Bottom of the lowest band, from local energies, in a square lattice with plane group p4gm

A particle in the infinite continuum has H = −∇² + V, where

V = 0.6 C₁ + 1.5 C₂ + C₃
C₁ = cos 2x + cos 2y
C₂ = sin 2x sin y − sin x sin 2y
C₃ = cos 3x cos y + cos x cos 3y

Lengths are in units of a/2π and energies of (2πħ/a)²/2m, for a square of side a. Reciprocal vectors G = (h, j) have integer entries, and |G|² = h² + j². Bound the least energy E₀, which is measured from V's mean.

Bounds are rounded outwards (lower ones down, upper ones up). Percentages come from the printed numbers.

Term by term V ≥ −(0.6×2 + 1.5×2 + 1×2) = −6.2, and subdividing the cell proves V ≥ v = −2.23. To improve on E₀ ≥ −2.23, write H = (∇ + ∇S)†·(∇ + ∇S) + ε, with S real and periodic. Here ε = V + ∇²S − |∇S|² is the local energy of exp(−S). The first term is nonnegative and annihilates exp(−S), so min ε ≤ E₀ ≤ max ε (Barta).

Build S from C₁, C₂ and C₃. Each symmetrized wave C below has −∇²C = tC, so its coefficient in ∇Cᵢ·∇Cⱼ is that in CᵢCⱼ times (tᵢ + tⱼ − t)/2.

wave | t | size at most
C₁ | 4 | 2
C₂ | 5 | 2
C₃ | 10 | 2
C₄ = cos x cos y | 2 | 1
C₅ = cos 2x cos 2y | 8 | 1
C₆ = sin 3x sin 2y − sin 2x sin 3y | 13 | 2
C₇ = cos 4x + cos 4y | 16 | 2
C₈ = sin 4x sin y − sin x sin 4y | 17 | 2
C₉ = cos 3x cos 3y | 18 | 1
C₁₀ = cos 4x cos 2y + cos 2x cos 4y | 20 | 2
C₁₁ = sin 4x sin 3y − sin 3x sin 4y | 25 | 2
C₁₂ = cos 5x cos y + cos x cos 5y | 26 | 2
C₁₃ = sin 5x sin 2y − sin 2x sin 5y | 29 | 2
C₁₄ = cos 4x cos 4y | 32 | 1
C₁₅ = cos 6x + cos 6y | 36 | 2
C₁₆ = cos 6x cos 2y + cos 2x cos 6y | 40 | 2

C₁² = 1 + 2 C₅ + (1/2) C₇, so |∇C₁|² = 4 − 2 C₇
C₁C₂ = −(1/2) C₂ − (1/2) C₆ + (1/2) C₈, so ∇C₁·∇C₂ = −C₂ + C₆ − 2 C₈
C₁C₃ = C₄ + (1/2) C₃ + C₉ + (1/2) C₁₂, so ∇C₁·∇C₃ = 6 C₄ + C₃ − 2 C₉ − 3 C₁₂
C₂² = 1/2 − (1/2) C₄ − (1/4) C₁ + (1/2) C₃ − (1/4) C₇ − (1/2) C₉ + (1/4) C₁₀, so |∇C₂|² = 5/2 − 2 C₄ − (3/4) C₁ + (3/4) C₇ + 2 C₉ − (5/4) C₁₀
C₂C₃ = (1/2) C₂ − (1/4) C₆ − (1/4) C₈ − (1/4) C₁₁ + (1/4) C₁₃, so ∇C₂·∇C₃ = (5/2) C₂ − (1/4) C₆ + (1/4) C₈ + (5/4) C₁₁ − (7/4) C₁₃
C₃² = 1/2 + (1/4) C₁ + (1/2) C₅ + (1/2) C₁₀ + (1/2) C₁₄ + (1/4) C₁₅ + (1/4) C₁₆, so |∇C₃|² = 5 + 2 C₁ + 3 C₅ − 3 C₁₄ − 2 C₁₅ − (5/2) C₁₆

For S = s₁C₁ + s₂C₂ + s₃C₃, ε has mean −4 s₁² − 2.5 s₂² − 5 s₃², and its terms include C₁ times 0.6 − 4 s₁ + 0.75 s₂² − 2 s₃², C₂ times 1.5 − 5 s₂ + 2 s₁s₂ − 5 s₂s₃ and C₃ times 1 − 10 s₃ − 2 s₁s₃.

The coefficients 0.15, 0.3 and 0.1 would make ∇²S cancel V. Tuned for a term-by-term estimate, S = 0.16 C₁ + 0.29 C₂ + 0.097 C₃ gives
ε = −0.359695 + 0.004257 C₁ + 0.00215 C₂ − 0.00104 C₃ − 0.01804 C₄ − 0.028227 C₅ − 0.078735 C₆ − 0.011875 C₇ + 0.171535 C₈ − 0.10612 C₉ + 0.105125 C₁₀ − 0.070325 C₁₁ + 0.09312 C₁₂ + 0.098455 C₁₃ + 0.028227 C₁₄ + 0.018818 C₁₅ + 0.0235225 C₁₆.
The waves add up to at most 1.5386 in size, so E₀ ≥ −1.899.

Tuned for the true minimum, S = 0.14 C₁ + 0.24 C₂ + 0.083 C₃ gives
ε = −0.256845 + 0.069422 C₁ + 0.2676 C₂ + 0.14676 C₃ − 0.02424 C₄ − 0.020667 C₅ − 0.05724 C₆ − 0.004 C₇ + 0.12444 C₈ − 0.06872 C₉ + 0.072 C₁₀ − 0.0498 C₁₁ + 0.06972 C₁₂ + 0.06972 C₁₃ + 0.020667 C₁₄ + 0.013778 C₁₅ + 0.0172225 C₁₆.
At (π/2, π/2), ε ≈ −0.541, and subdivision proves −0.602 ≤ ε ≤ 0.60 everywhere.

Since min ε is concave in S, it can be maximized numerically, and then proved by subdivision. The listed waves join S in order of their terms' sizes in the last ε above. The shortfall is measured from the upper end of −0.34714 ≤ E₀ ≤ −0.34713, which Ritz's method and a Schur complement give in 461 fully symmetric functions (the ground state is positive, so it has that symmetry).

waves in S | rounded coefficients of C₁, C₂, C₃ | E₀ ≥ | relative shortfall | time
C₁, C₂ and C₃ | 0.13, 0.23, 0.083 | −0.585 | 69% | 46 ms
+ C₈, C₁₀ | 0.14, 0.26, 0.087 | −0.509 | 47% | 67 ms
+ C₆, C₁₂, C₁₃ | 0.15, 0.26, 0.092 | −0.433 | 25% | 66 ms
+ C₄, C₅, C₇, C₉, C₁₁, C₁₄, C₁₅, C₁₆ | 0.16, 0.28, 0.094 | −0.377 | 8.6% | 0.1 s
+ 16 more from the previous row's ε | 0.16, 0.28, 0.096 | −0.3501 | 0.86% | 0.95 s

Add one wave to C₁, C₂ and C₃ and optimize again, for six of the 13 others. C₈ with a rounded coefficient of 0.0096 gives E₀ ≥ −0.519 (removing 28% of the shortfall), C₁₀ with 0.0035 gives −0.568 (7.1%), C₁₁ with −0.00097 gives −0.578 (2.9%), C₁₂ with 0.00087 gives −0.578 (2.9%) and C₁₃ with 0.0020 gives −0.571 (5.9%). C₆ removes little or nothing.

Second-order perturbation theory gives −0.6²×1/4 − 1.5²×(1/2)/5 − 1²×(1/2)/10 ≈ −0.3650, which is provably too low, by about 5.1% of |E₀|.